A strict-correlation bound on the ground state of four electrons hopping on 5 sites of a triangular lattice

A finite lattice model has four spin-½ electrons, at most two per site. Along two unit vectors at 60°, the sites are A (2,0), B (1,1), C (2,1), D (0,2), E (1,2):

    A
   B C
  D E

The Coulomb pair energy 60/r is rounded to w = 60, 35, 30 at squared distances r² = 1, 3, 4. A pair on one site has w = 120. An attraction −w to E (−120 on the site itself) gives the rounded site energies v = A −35, B −60, C −60, D −60, E −120. With n_i counting the particles on site i, the Hamiltonian is Ĥ = T + Σ v_i n_i + W, where W is the total repulsion and T hops with amplitude −t = −3 along the bonds AB, AC, BC, BD, BE, CE, DE. E₀ is its lowest eigenvalue.

Bounds are rounded outwards (lower ones down, upper ones up). Gaps come from the printed numbers.

The pair energies are
    A   B   C   D   E
A 120  60  60  30  35
B     120  60  60  60
C         120  35  60
D             120  60
E                 120

Upper bounds. Without hopping, a best configuration (list of occupied sites) is ACDE, with repulsion 60 + 30 + 35 + 35 + 60 + 60 = 280 and site energy −275, so E₀ ≤ 5. A trial vector from diagonalizing 100 states of least |S_z| gives E₀ ≤ −1.10, with ⟨n⟩ = A 0.99, B 0.04, C 0.50, D 1.00, E 1.48 (rounding makes them total 4.01). Gaps are relative to the 6.10 that hopping gains.

Lower bounds. For any potential u, Ĥ = (T + Σ (v_i + u_i) n_i) + (W − Σ u_i n_i). The first part describes free fermions, and is at least the sum of its lowest filled levels, which are rounded down here. The second is classical, and is at least its minimum over the 45 configurations.
1. Take u = 0. The filled levels sum to −2·120.48 − 2·64.25 = −369.46. The classical minimum is 280, at ACDE. So E₀ ≥ −89.46 (gap 1449%).
2. Take u = −v, which leaves bare hopping. The filled levels sum to −2·8.81 − 2·1.86 = −21.34. The classical minimum is 280 − 275 = 5, at ACDE (tied with ADEE). So E₀ ≥ −16.34 (gap 250%).
3. Take the mean field of the trial occupations, Σ_{j≠i} w_ij ⟨n_j⟩ + 60⟨n_i⟩, rounded and shifted: u = (0, 67, 42, 24, 42). The filled levels sum to −2·78.50 − 2·36.08 = −229.16. The classical minimum is 335 − 175 = 160, at BCDE. So E₀ ≥ −69.16 (gap 1116%).
4. Maximize over u, which is Kohn–Sham theory with the strictly correlated functional, and round: u = (0, 50, 25, 24, 84). The filled levels sum to −2·41.50 − 2·37.32 = −157.64. The classical minimum is 305 − 158 = 147, at ABDE (tied with ACDE). So E₀ ≥ −10.64 (gap 156%).

Before u is rounded, mixtures of the free ground states and of the classical minima share one density, A 1.00, B 0.07, C 0.93, D 1.00, E 1.00 (uncertified). The determinant of the filled levels is itself a trial state, with energy at most 51.9, which is worse than not hopping at all. The gap of 9.54 has two sources: the trial vector lies 8.31 above step 4's sum of levels and 1.23 above its classical minimum. Eight of the vector's likeliest configurations are
configuration | repulsion W | Σu | W − Σu above its minimum | probability
ACDE | 60 + 30 + 35 + 35 + 60 + 60 = 280 | 133 | 0 | 0.482
ADEE | 30 + 35 + 35 + 60 + 60 + 120 = 340 | 192 | 1 | 0.468
ABDE | 60 + 30 + 35 + 60 + 60 + 60 = 305 | 158 | 0 | 0.028
BCDE | 60 + 60 + 60 + 35 + 60 + 60 = 335 | 183 | 5 | 0.0041
CDEE | 35 + 60 + 60 + 60 + 60 + 120 = 395 | 217 | 31 | 0.0040
ACEE | 60 + 35 + 35 + 60 + 60 + 120 = 370 | 193 | 30 | 0.0028
ABEE | 60 + 35 + 35 + 60 + 60 + 120 = 370 | 218 | 5 | 0.0021
BDEE | 60 + 60 + 60 + 60 + 60 + 120 = 420 | 242 | 31 | 0.0017

Changing the hopping, with u optimized anew and each gap relative to that hopping's gain:
t | E₀ ≥, with u = 0 | E₀ ≥, best u | E₀ ≤ | gap
1 | −83.0 | 0.24 | 3.37 | 192%
3 | −89.5 | −10.64 | −1.10 | 156%
10 | −116.8 | −54.45 | −27.26 | 84%
30 | −222.0 | −188.22 | −146.59 | 27%
100 | −697.5 | −677.03 | −628.54 | 7.7%